Diffusion coefficient of an exclusion process whose hops depend on four neighbours

Each site of an infinite chain is empty (0) or holds a particle (1). Strings of adjacent sites change at these rates:
001000 ⇌ 000100: 1 both ways
001001 ⇌ 000101: 3 both ways
001010 ⇌ 000110: 3 both ways
011000 ⇌ 010100: 3 both ways
011011 ⇌ 010111: 3 both ways
101000 ⇌ 100100: 3 both ways
101011 ⇌ 100111: 3 both ways
111001 ⇌ 110101: 3 both ways
111010 ⇌ 110110: 3 both ways
111011 ⇌ 110111: 2 both ways
In equilibrium the sites are independent, and 0, 1 have probabilities 3/4, 1/4. Particles are conserved, so there is no gap: if nothing else is conserved, hydrodynamics predicts that a wave of small wave number k relaxes at the rate Dk². Bound the Green–Kubo coefficient D.

Bounds are rounded outwards (lower ones down, upper ones up). Percentages come from the printed bounds, and the one after “at least” is rounded down.

The density is 1/4, and the particle number's variance per site is χ = 3/16. By the Varadhan–Spohn formula, Dχ is the infimum of ΣPc(d + δG)². The sum is over the forward moves, of probability P, rate c and particle displacement d, and δG is the change in any weighted count G of local patterns. G = 0 gives Dχ ≤ (243/4096) + (81/4096)(3) + (81/4096)(3) + (81/4096)(3) + (9/4096)(3) + (81/4096)(3) + (9/4096)(3) + (9/4096)(3) + (9/4096)(3) + (3/4096)(2) = 1329/4096, so D ≤ 443/256.

Upper bounds. Let N count a pattern, with * for any site. Scaling one count optimally removes b²/A, where b = ΣPc·d·δG and A = ΣPc·δG². For G = N(1*111) − N(111*1), the flux Pc, in units of 1/524288, splits by (d, δG) as (1, −1): 2835, (1, 0): 158637, (1, 1): 8397, (1, 2): 243. The distinct gains from a pattern of up to 5 sites that contains no 0, alone or less its mirror image:
G | b | A | D ≤
N(1**11) | −351/65536 | 477/8192 | 1.728
N(1*111) | 189/32768 | 0.01476 | 1.719
N(1**11) − N(11**1) | −351/32768 | 0.07843 | 1.723
N(1*111) − N(111*1) | 189/16384 | 0.02328 | 1.700
Together, N(1*111) − N(111*1), N(1**11) − N(11**1) and N(1*11) − N(11*1) have A = [[0.02328,0.01061,567/32768], [0.01061,0.07843,−405/16384], [567/32768,−405/16384,81/1024]] and b = (189/16384, −351/32768, 0). The weights −A⁻¹b = (−0.880, 0.351, 0.302) remove b·A⁻¹b, and give D ≤ 1.657.

Lower bounds. Take other reversible rates a, of either sign, on the same moves, such that forward minus backward rates in a window equal h(window less its last site) − h(window less its first). Then ΣPa·δG = 0 for every G, and Cauchy–Schwarz gives Dχ ≥ (ΣPad)²/Σ(Pa²/c).
With each rule padded to 6 sites, take a = 2 for 001000→000100, 1 for 001001→000101, 1 for 001010→000110, 1 for 011000→010100, −1 for 011011→010111, 1 for 101000→100100, −1 for 101011→100111, −1 for 111001→110101, −1 for 111010→110110, −2 for 111011→110111. Then h = 2[**1**] − [**1*1] − [**11*] + [*1**1] − [*11**] + [1**1*] − [1*1**], where brackets test a pattern. So Dχ ≥ (3/16)²/(549/2048), and D ≥ 128/183.

Optimizing over all patterns, or all such rates, within a window:
sites | independent choices of a | D ≥ | D ≤ | seconds
2 | – | – | 1.731 | 0.01
3 | – | – | 1.731 | <0.01
4 | – | – | 1.731 | <0.01
5 | – | – | 1.657 | 0.01
6 | 1 | 0.6994 | 1.361 | 0.04
7 | – | – | 1.318 | 0.2
8 | 1 | 0.6994 | 1.294 | 0.5
10 | 5 | 0.6994 | – | 1

So 128/183 ≤ D ≤ 1.294, a width of 46% of the upper bound. The uncorrelated estimate G = 0 is too high by at least 33%. With the same rates at other densities (a on 8 sites, G on 7):
density | bound from G = 0 | D ≥ | D ≤
1/28 | 1.250 | 0.9850 | 1.225
1/10 | 1.542 | 0.9401 | 1.406
1/2 | 1.688 | none | 1.091
3/4 | 2.043 | 1.242 | 1.723